A strict-correlation bound on the ground state of three electrons hopping on 5 sites of a simple cubic lattice

A finite lattice model has three spin-polarized electrons, at most one per site. The sites are A (1,0,0), B (0,1,0), C (1,1,0), D (2,1,0), E (1,1,1). The Coulomb pair energy 60/r is rounded to w = 60, 42, 30 at squared distances r² = 1, 2, 4. An attraction −w to A (−90 on the site itself) gives the rounded site energies v = A −90, B −42, C −60, D −42, E −42. With n_i counting the particles on site i, the Hamiltonian is Ĥ = T + Σ v_i n_i + W, where W is the total repulsion and T hops with amplitude −t = −5 along the bonds AC, BC, CD, CE. E₀ is its lowest eigenvalue.

Bounds are rounded outwards (lower ones down, upper ones up), and probabilities are rounded down. Gaps come from the printed numbers.

The pair energies are
   B  C  D  E
A 42 60 42 42
B    60 30 42
C       60 60
D          42

Upper bounds. Without hopping, the best configuration (list of occupied sites) is ABD, with repulsion 42 + 42 + 30 = 114 and site energy −174, so E₀ ≤ −60. A trial vector from diagonalizing 10 states gives E₀ ≤ −62.025, with ⟨n⟩ = A 0.99, B 0.97, C 0.06, D 0.97, E 0.01. Gaps are relative to the 2.025 that hopping gains.

Lower bounds. For any potential u, Ĥ = (T + Σ (v_i + u_i) n_i) + (W − Σ u_i n_i). The first part describes free fermions, and is at least the sum of its lowest filled levels, which are rounded down here. The second is classical, and is at least its minimum over the 10 configurations.
1. Take u = 0. The filled levels sum to −90.853 − 62.707 − 42.000 = −195.560. The classical minimum is 114, at ABD (tied with BDE). So E₀ ≥ −81.560 (gap 965%).
2. Take u = −v, which leaves bare hopping. The filled levels sum to −10.000 + 0.000 + 0.000 = −10.000. The classical minimum is 114 − 174 = −60, at ABD. So E₀ ≥ −70.000 (gap 394%).
3. Take the mean field of the trial occupations, Σ_{j≠i} w_ij ⟨n_j⟩, rounded and shifted: u = (11, 0, 101, 0, 52). The filled levels sum to −79.211 − 42.597 − 42.000 = −163.808. The classical minimum is 162 − 164 = −2, at ACE. So E₀ ≥ −165.808 (gap 5125%).
4. Maximize over u, which is Kohn–Sham theory with the strictly correlated functional, and round: u = (9, 0, 45, 0, 3). The filled levels sum to −81.388 − 44.023 − 42.000 = −167.411. The classical minimum is 114 − 9 = 105, at ABD (tied with ACE and BCD). So E₀ ≥ −62.411 (gap 19%).

Before u is rounded, mixtures of the free ground states and of the classical minima share one density, A 0.99, B 0.93, C 0.08, D 0.93, E 0.07 (uncertified). The determinant of the filled levels is itself a trial state, with energy at most −61.5. The gap of 0.386 has two sources: the trial vector lies 0.170 above step 4's sum of levels and 0.216 above its classical minimum. Six of the vector's likeliest configurations are
configuration | repulsion W | Σu | W − Σu above its minimum | probability
ABD | 42 + 42 + 30 = 114 | 9 | 0 | 0.936
ABC | 42 + 60 + 60 = 162 | 54 | 3 | 0.025
ACD | 60 + 42 + 60 = 162 | 54 | 3 | 0.025
BCD | 60 + 30 + 60 = 150 | 45 | 0 | 0.005
ABE | 42 + 42 + 42 = 126 | 12 | 9 | 0.003
ADE | 42 + 42 + 42 = 126 | 12 | 9 | 0.003

Changing the hopping, with u optimized anew and each gap relative to that hopping's gain:
t | E₀ ≥, with u = 0 | E₀ ≥, best u | E₀ ≤ | gap
1 | −78.2 | −60.08617 | −60.08180 | 5.3%
3 | −79.5 | −60.840 | −60.734 | 14%
5 | −81.6 | −62.411 | −62.025 | 19%
10 | −89.0 | −68.89 | −67.59 | 17%
30 | −125.9 | −104.43 | −102.32 | 5.0%
100 | −264.1 | −241.91 | −239.69 | 1.2%